An electron in a layer with image forces and an electric field: hypervirial bounds

In effective atomic units, H = −½ d²/dz² − 0.25/z − 5z acts in the 1D continuum region 0 < z < 1, with ψ = 0 on both walls. The 1/z term is the attraction to an image charge. The electric force is 5, towards the right wall. Use moments of the density to locate E, the second level, and its force on the wall at z = R = 1, meaning −∂E/∂R at fixed potential.

Bounds, including intermediate ones, are rounded outwards (lower ones down, upper ones up). Gaps come from the printed numbers.

With z = x and e = 2E, u = ψ obeys −u″ + Qu = eu, where Q = −(1/2)/x − 10x. Let ∫u² dx = 1 and w = u′(1)². For g(0) = 0, the commutator with g∂ + ∂g gives ⟨Dg⟩ = g(1)w, where Dg = ½g‴ + 2(e − Q)g′ − Q′g. So
  g = x: w = 2e + ½⟨1/x⟩ + 30⟨x⟩
  g = x²: w = 4e⟨x⟩ + 3/2 + 50⟨x²⟩
  g = x³: w = 6e⟨x²⟩ + 3 + (5/2)⟨x⟩ + 70⟨x³⟩
  g = x⁴: w = 8e⟨x³⟩ + 12⟨x⟩ + (7/2)⟨x²⟩ + 90⟨x⁴⟩
  g = x⁵: w = 10e⟨x⁴⟩ + 30⟨x²⟩ + (9/2)⟨x³⟩ + 110⟨x⁵⟩
  g = x⁶: w = 12e⟨x⁵⟩ + 60⟨x³⟩ + (11/2)⟨x⁴⟩ + 130⟨x⁶⟩
  g = x⁷: w = 14e⟨x⁶⟩ + 105⟨x⁴⟩ + (13/2)⟨x⁵⟩ + 150⟨x⁷⟩
If Dg > 0 inside and g(1) ≤ 0, the two sides have opposite signs, so no level has that e. Dg is linear in e, so checking two energies excludes all between. The windows below are placed knowing the levels, from local-energy bounds.

g = x − 11x² + 110x⁴ − 222x⁵ + 163x⁶ − 41x⁷ has g(1) = 0 and
  x·Dg = e(2x − 44x² + 880x⁴ − 2220x⁵ + 1956x⁶ − 574x⁷) + 1/2 − (33/2)x + 1350x² − 6825x³ + 8781x⁴ + (12983/2)x⁵ − (49373/2)x⁶ + 21190x⁷ − 6150x⁸.
At e = 11 that is 1/2 + (11/2)x + 866x² − 6825x³ + 18461x⁴ − (35857/2)x⁵ − (6341/2)x⁶ + 14876x⁷ − 6150x⁸, which stays above 0.49 on 0 < x < 1, coming closest near x = 0.
At e = 17 that is 1/2 + (35/2)x + 602x² − 6825x³ + 23741x⁴ − (62497/2)x⁵ + (17131/2)x⁶ + 11432x⁷ − 6150x⁸, which stays above 0.32 on 0 < x < 1, coming closest near x = 0.29.
This excludes 11 ≤ e ≤ 17.

g = 3x − 36x² − 38x³ + 635x⁴ − 1358x⁵ + 1120x⁶ − 326x⁷ has g(1) = 0 and
  x·Dg = e(6x − 144x² − 228x³ + 5080x⁴ − 13580x⁵ + 13440x⁶ − 4564x⁷) + 3/2 − 168x + 7615x² − (80635/2)x³ + 58429x⁴ + 29080x⁵ − 151499x⁶ + 145600x⁷ − 48900x⁸.
At e = 20 that is 3/2 − 48x + 4735x² − (89755/2)x³ + 160029x⁴ − 242520x⁵ + 117301x⁶ + 54320x⁷ − 48900x⁸, which stays above 1.3 on 0 < x < 1, coming closest near x = 0.005.
At e = 22 that is 3/2 − 36x + 4447x² − (90667/2)x³ + 170189x⁴ − 269680x⁵ + 144181x⁶ + 45192x⁷ − 48900x⁸, which stays above 0.35 on 0 < x < 1, coming closest near x = 0.27.
This excludes 20 ≤ e ≤ 22.

Local-energy bounds show that the second level is the only one between e = 22 and 58, with the next Δ ≈ 49.1 higher. For each degree of g, linear programs extend chains of excluded windows inwards from those two values until the steps become small, each aimed part of the way to the known level and checked exactly. On what is left, any g with g(1) = 1 puts w between the extremes of Dg.
degree | new windows | e ≥ | e ≤ | gap/Δ | w ≥ | w ≤ | seconds
4 | 0 | 22 | 58 | 0.73 | – | – | 0.05
6 | 0 | 22 | 58 | 0.73 | – | – | 0.07
8 | 3 | 24 | 58 | 0.69 | – | – | 0.1
10 | 5 | 31 | 58 | 0.55 | – | – | 0.3
12 | 15 | 32.6 | 34.8 | 0.045 | 81.7 | 88.4 | 0.7
14 | 17 | 32.92 | 33.89 | 0.020 | 82.2 | 85.3 | 1
16 | 11 | 32.93 | 33.58 | 0.013 | 82.2 | 84.3 | 0.9
The best of these give 16.46 ≤ E ≤ 16.79, and the force w/(2R³) = w/2 lies between 41.1 and 42.2.

The eigenfunction has e ≈ 32.94, ⟨1/x⟩ ≈ 3.150, ⟨x⟩ ≈ 0.4936 and ⟨x²⟩ ≈ 0.3146 (uncertified), so the first relation reads w ≈ 65.88 + 1.58 + 14.81 ≈ 82.3.